¹⁹F in the d5/2–s1/2 shell model with a contact force, spin 9/2

¹⁹F is modelled as one proton and two neutrons outside an inert ¹⁶O core, in the finite basis of the orbits 0d5/2 and 1s1/2 at ε = 0 and 0.9 MeV. They interact only through the contact force −C b³ δ(r₁ − r₂), for oscillator orbitals of length b, with C = 100 MeV for pairs of isospin 0 and 60 MeV for isospin 1. Bound E, the lowest of the 5 levels with spin I = 9/2.

Bounds are rounded outwards (lower ones down, upper ones up). Gaps come from the printed numbers.

Diagonal elements of the interaction V, in MeV:
d5/2–d5/2, J = 0…5: −3.00, −2.71, −0.69, −1.52, −0.29, −2.38
d5/2–s1/2, J = 2, 3: −0.79, −1.98 (T = 0) and −0.71, 0 (T = 1)
s1/2–s1/2, J = 0, 1: −2.44, −4.07
Between J = 0 pairs in d5/2, s1/2, V ≈ [−3.00, −1.03; −1.03, −2.44].

Average over all determinants of protons (d5/2)¹, neutrons (d5/2)². Pair counts times means of the unrounded V, isospin 0 then 1, are (7/6)·(−2.143) + (11/6)·(−0.600) for d5/2–d5/2. With Σε = 0, this centroid, taken without regard to spin, is −3.60.

H is the sum over 3 pairs of V + (ε₁ + ε₂)/2, whose lowest eigenvalues, with their (J, T), are at least −4.137 (1, 0), −3.534 (0, 1), −2.696 (3, 0) and −2.382 (5, 0). So E ≥ 3·(−4.137) ≥ −12.42.

Minimizing ⟨H⟩ over two-body density matrices that obey necessary conditions gives a lower bound. Coupled to good angular momentum, the matrix has 16 entries, with ⟨I²⟩ = 99/4 (which fixes the spin only on average) and ⟨T²⟩ ≥ 3/4. D, Q and G require ⟨O†O⟩ ≥ 0 for O = aa, a†a† and a†a, and T1 and T2 require ⟨O†O + OO†⟩ ≥ 0 for a†a†a† and a†a†a, in blocks labelled by the rank and isospin of O. Where a row's optimum clearly violates a block not yet imposed, one is named.
conditions | blocks, largest size | E ≥ | gap | violated eigenvalue | time
D | 8, 2 | −8.53 | 76% | G(1, 0): −0.19 | 20 ms
DQ | 16, 2 | −8.53 | 76% | G(1, 0): −0.19 | 30 ms
DG | 20, 3 | −7.91 | 63% | T2(3/2, 1/2): −0.064 | 40 ms
DQG | 28, 3 | −7.91 | 63% | T2(3/2, 1/2): −0.064 | 50 ms
+T1 | 40, 6 | −7.91 | 63% | T2(3/2, 1/2): −0.064 | 70 ms
+T2 | 55, 18 | −7.30 | 50% | – | 0.1 s
From above, diagonalization (8 states, 8 ms) gives −4.92. So −7.30 ≤ E ≤ −4.92 MeV, with the lower bound from the +T2 row, whose own certificate isn't printed. Gaps to that upper bound are shares of 4.75 MeV, the depth of V's lowest eigenvalue.

In the trial state, the DQG certificate's squares make up its gap of 2.99 MeV (D 87%, G 13%). Of its 12 G blocks, this matters most. Listed, from unrounded values, are the lowest eigenvalue at the DQ optimum, the MeV lost if the block is dropped, its squares' value in the trial state, and the main transitions in its leading square.
block | eigenvalue | loss | value | transitions
(1, 0) | −0.19 | 0.18 | 0.39 | 100% s1/2→s1/2

The orbits' occupations (uncertified), and the number of pairs in the fullest J = 0 isotriplet:
optimum | d5/2 | s1/2 | pairs
DQ | 2.25 | 0.75 | 1.50
DQG | 2.61 | 0.39 | 1.14
+T1 | 2.61 | 0.39 | 1.14
+T2 | 2.49 | 0.51 | 0.89
diagonalization | 2.70 | 0.30 | 0

With ⟨H⟩ ≤ −4.92 added, the last rung proves that the lowest state has, on average, 1.41 to 3.00 nucleons in d5/2 and 0.00 to 1.59 in s1/2.